The saturation field of a spin-½ Heisenberg strip with two sites, one triangle and one square per cell

Each cell n ∈ ℤ has spins aₙ and bₙ of length ½ (ħ = 1), and

H = H₀ − h Sᶻ_total, with H₀ = Σₙ [aₙ·bₙ − 0.5 aₙ·aₙ₊₁ + aₙ·aₙ₊₂ + bₙ·bₙ₊₂].

Bracket h_sat, the least h at which the polarized state is a ground state.

Bounds are rounded outwards (lower ones down, upper ones up), but values after ≈ are rounded to the nearest. Excesses come from the printed numbers, and the one after “up to” is rounded up.

The polarized state has ⟨H₀⟩ = 3 × 1/4 − 0.5 × 1/4 = 0.625 per cell. A magnon (one spin lowered by a step) of momentum k costs an eigenvalue of h + T, where the Hermitian matrix T has

T_aa = −1 − 0.5 cos k + cos 2k, T_bb = −1.5 + cos 2k, T_ab = 0.5.

With u = cos k, det(h + T) = h² + 4u²h − 0.5uh − 4.5h + 4u⁴ − u³ − 9u² + 1.25u + 4.75. This is h(h − 1) at k = 0 and h² − 0.5 at k = π. Over all k, the largest root in h occurs at k ≈ 0.489π. Below it a magnon lowers the energy, so h_sat ≥ h₁ ≈ 2.81146.

For each spin let ν = ½ − Sᶻ and β = S⁺. Then, summing the quadratic form over sites, H = const + β†(h + T)β + V, with

V = Σₙ [ν(aₙ)ν(bₙ) − 0.5 ν(aₙ)ν(aₙ₊₁) + ν(aₙ)ν(aₙ₊₂) + ν(bₙ)ν(bₙ₊₂)].

Magnons attract through ν(aₙ)ν(aₙ₊₁), so h₁ might not suffice.

N magnons that change H₀ by E prove h_sat ≥ −E/N. On Bloch sums of the magnon pairs a₁b₂, b₁a₂, b₁b₂ and b₁b₄ with momentum π, H₀ changes by [[−2.5, −1, 0.5, 0], [−1, −2.5, 0.5, 0], [0.5, 0.5, −4, 1], [0, 0, 1, −3]], with lowest level at most −4.8892, so h_sat ≥ 2.4446, not yet above h₁. Each row below limits the span from the first magnon to the last, in sites ordered a₁, b₁, a₂, …, which cramps the larger N.

N | greatest span | states | momentum | mean span | h_sat ≥ | above h₁?
2 | 48 | 96 | π | 13.5 | 2.8055 | no
3 | 24 | 552 | 0.52π | 14.5 | 2.7137 | no
4 | 16 | 1120 | 0 | 11.5 | 2.5152 | no
5 | 12 | 990 | 0.46π | 10.1 | 2.1361 | no
6 | 12 | 1584 | π | 10.6 | 1.9765 | no

From above, H is the sum of the translates of

K = (1/3) (a₁·b₁ + a₂·b₂ + a₃·b₃) − (1/4) (a₁·a₂ + a₂·a₃) + a₁·a₃ + b₁·b₃ − h[(1/3) (aᶻ₁ + aᶻ₂ + aᶻ₃ + bᶻ₁ + bᶻ₂ + bᶻ₃)],

whose polarized state lies below all its states with 1, 2, 3 and 4 magnons beyond h ≈ 3.8465, 3.136, 2.424 and 1.568 respectively (no larger number needs more than the highest of these), so h_sat ≤ 3.847. Longer runs of sites, and added terms that cancel between translates, give these upper bounds:

best cluster tried of each length | equal shares | best terms added | excess over 2.8114 | time
a₁…b₃ | 3.847 | 2.836 | 0.88% | 0.1 s
b₁…b₄ | 3.518 | 2.836 | 0.88% | 0.1 s
a₁…b₄ | 2.873 | 2.836 | 0.88% | 0.3 s
b₁…b₅ | 3.261 | 2.829 | 0.63% | 2 s

So 2.8114 ≤ h_sat ≤ 2.829, which leaves open an excess of up to 0.63% over h₁. The upper bound comes from the row b₁…b₅, by a separate certificate that is not printed.

With coupling g on aₙ·bₙ + aₙ·aₙ₊₂ + bₙ·bₙ₊₂:

g | h₁ | reached at | best upper bound on a₁…b₄
0.25 | 0.6549 | k ≈ 0.491π | 0.6559
0.5 | 1.3550 | k ≈ 0.488π | 1.3630
1.5 | 4.2930 | k ≈ 0.491π | 4.3273
2 | 5.7830 | k ≈ 0.492π | 5.8233
3 | 8.7725 | k ≈ 0.494π | 8.8195